Is there a complete gap above band 2 of a face-centred cubic lattice with space group Fd3̄m?

An atom in the infinite continuum has H = −∇² + V with

V = −4 [sin(x + y) sin z + cos(x − y) cos z] + 0.6 [cos(3x + y + z) + cos(3x + y − z) + cos(3x − y + z) − cos(3x − y − z) + cyclic].

Lengths are in units of a/2π and energies of (2πħ/a)²/2m, for a cube of side a. Reciprocal vectors G = (h, j, l) have integer entries that are all even or all odd, and |G|² = h² + j² + l². Bound Δ = min E₃(k) − max E₂(k), over the whole Brillouin zone of the primitive cell. “+ cyclic” adds the two images, under x → y → z → x, of all the terms before it in its sum.

Bounds are rounded outwards (lower ones down, upper ones up), and squared distances are rounded up. Percentages and bounds on Δ come from the printed numbers, unless marked “before rounding” or “by slope”.

Term by term V ≥ −(4×2 + 0.6×12) = −15.2, and subdividing the cell proves V ≥ v = −10.8. Treated as separate oscillators (uncertified), the wells give Δ ≈ 7.0.

well at (in units of π) | per primitive cell | V | curvatures κ | quanta √(2κ) | lowest level
(1/4, 1/4, 1/4) | 2 | −10.7 | 24.3, 24.3, 24.3 | 6.97, 6.97, 6.97 | −0.2

Symmetry and time reversal leave 1/48 of the zone, a polyhedron with corners Γ = (0, 0, 0), L = (1/2, 1/2, 1/2), X = (1, 0, 0), U = (1, 1/4, 1/4), K = (3/4, 3/4, 0) and W = (1, 1/2, 0), where |k|² ≤ 5/4. Plane waves up to a cutoff give upper bounds. On the rest H(k) ≥ d(G) = (|G| − |k|max)² − 10.8. If every d exceeds 1.6, subtracting Σ V|G⟩⟨G|V/(d − 1.6) over them (Schur) gives a lower matrix, whose levels below 1.6 are lower bounds at every k. Where a coarse search puts the edges, the two matrices give:

G² up to | waves | least d | E₂ at Γ | E₃ at U
8 | 27 | (√11 − 1.12)² − 10.8 ≈ −6.0 | ≤ −1.03, no lower bound | ≤ 1.23, no lower bound
16 | 65 | (√19 − 1.12)² − 10.8 ≈ −0.3 | ≤ −1.67, no lower bound | ≤ 0.98, no lower bound
27 | 169 | (√32 − 1.12)² − 10.8 ≈ 9.8 | [−1.881, −1.860] | [0.828, 0.844]
40 | 283 | (√43 − 1.12)² − 10.8 ≈ 18.8 | [−1.8695, −1.8659] | [0.8360, 0.8389]

With 283 waves, the symmetry points and corners show that Δ ≤ 0.84 + 1.87 = 2.71:

k | levels for V = 0 | lower bands, roughly | E₂ | E₃
Γ | 0, 3 (×8) | −2.6 | [−1.87, −1.86] | [1.50, 1.51]
L | 3/4 (×2), 11/4 (×6) | −2.5 | [−2.10, −2.08] | [0.92, 0.93]
X | 1 (×2), 2 (×4) | −2.3 | [−2.29, −2.28] | [0.98, 0.99]
W | 5/4 (×4) | −2.3 | [−2.29, −2.27] | [0.89, 0.91]
U | 9/8 (×3) | −2.3 | [−2.24, −2.22] | [0.83, 0.84]

In between, use that H(k) − |k|² is affine in k. Cut the domain into eight cells and freeze the two lowest states of each centre. Their top Ritz value is at least E₂ and convex in k, so the corners prove E₂ ≤ −1.41:

corners (worst 6 cells) | top Ritz value there
Γ, L, K, (1/2, 1/4, 0) | −1.41, −1.92, −1.96, −1.97
Γ, X, (1/2, 1/8, 1/8), (1/2, 1/4, 0) | −1.49, −1.96, −1.99, −1.98
Γ, L, (1/2, 1/8, 1/8), (1/2, 1/4, 0) | −1.56, −1.88, −1.97, −1.96
(1/2, 1/4, 0), L, K, W | −1.91, −1.85, −2.13, −2.15
(1/2, 1/4, 0), L, U, W | −1.90, −1.85, −2.13, −2.14
(1/2, 1/4, 0), X, U, W | −1.86, −2.18, −2.17, −2.18

For E₃, cut the domain afresh, and in each cell add to the lower matrix a large multiple of the projector on the centre's two lowest states. That has rank two, so the least eigenvalue μ is still at most E₃. For any point c, μ − |k − c|² is concave in k, so its least value at the corners bounds the whole cell. With rounded entries this gives E₃ ≥ 0.59:

corners (worst 6 cells) | μ there | c | squared distance to c | least difference
Γ, L, U, (1/2, 1/4, 0) | 1.08, 0.80, 0.74, 0.99 | (0.63, 0.2, 0.2) | 0.48, 0.20, 0.15, 0.06 | 0.59
(3/8, 3/8, 0), L, K, (1/2, 1/4, 0) | 0.98, 0.87, 0.70, 0.98 | (0.68, 0.68, 0.14) | 0.21, 0.20, 0.03, 0.24 | 0.67
Γ, L, (3/8, 3/8, 0), (1/2, 1/4, 0) | 1.22, 0.73, 1.00, 1.01 | (0.41, 0.41, 0.41) | 0.51, 0.03, 0.18, 0.21 | 0.70
(1/2, 1/4, 0), L, K, W | 0.94, 0.90, 0.77, 0.84 | (0.72, 0.61, 0.16) | 0.21, 0.18, 0.05, 0.12 | 0.72
(1/2, 1/4, 0), L, U, W | 0.95, 0.90, 0.80, 0.81 | (0.82, 0.46, 0.23) | 0.20, 0.18, 0.08, 0.09 | 0.72
(1/2, 1/4, 0), X, U, W | 0.99, 0.91, 0.81, 0.82 | (0.94, 0.34, 0.11) | 0.22, 0.14, 0.04, 0.05 | 0.77

Conversely, E₂ ≥ −1.8695 at Γ and E₃ ≤ 0.819 at (21/32, 21/32, 0), found by the bisection below, so Δ ≤ 2.6885. The slack is the distance to that, as a share of its size. Now bisect the worst cell repeatedly, each half keeping its parent's bound if that is better. Here the corner values and distances aren't rounded. For comparison, the last column uses only that √(E + 10.8) has slope at most 1 in k, with at least as many cells.

cells | max E₂ ≤ | min E₃ ≥ | Δ ≥ | slack | time | Δ ≥, by slope
3 + 3 | −1.10 | 0.49 | 1.59 | 41% | 0.2 s | −6.79
8 + 8 | −1.41 | 0.60 | 2.01 | 25% | 0.7 s | −4.51
40 + 40 | −1.860 | 0.790 | 2.650 | 1.4% | 4.0 s | −0.87
40 + 200 | −1.860 | 0.814 | 2.674 | 0.54% | 14 s | 0.83

So 2.674 ≤ Δ ≤ 2.6885, and the gap is complete. Before rounding, the cutoff's uncertainty in the two levels behind the upper bound makes up 49% of this interval. Discarding the cells whose bounds rule them out puts the minimum within 0.44 of (21/32, 21/32, 0), up to symmetry. The oscillator estimate is about 2.6 times the gap.

The same proof at other depths gives:

V scaled by | max E₂ | min E₃ | Δ
0.25 | [2.21, 2.22] | [1.32, 1.34] | [−0.90, −0.87]
0.5 | [0.98, 0.99] | [1.33, 1.34] | [0.34, 0.36]
0.75 | [−0.40, −0.39] | [1.15, 1.17] | [1.54, 1.57]
1 | [−1.8695, −1.860] | [0.814, 0.819] | [2.674, 2.6885]

The gap opens between 0.25 and 0.5 times this depth.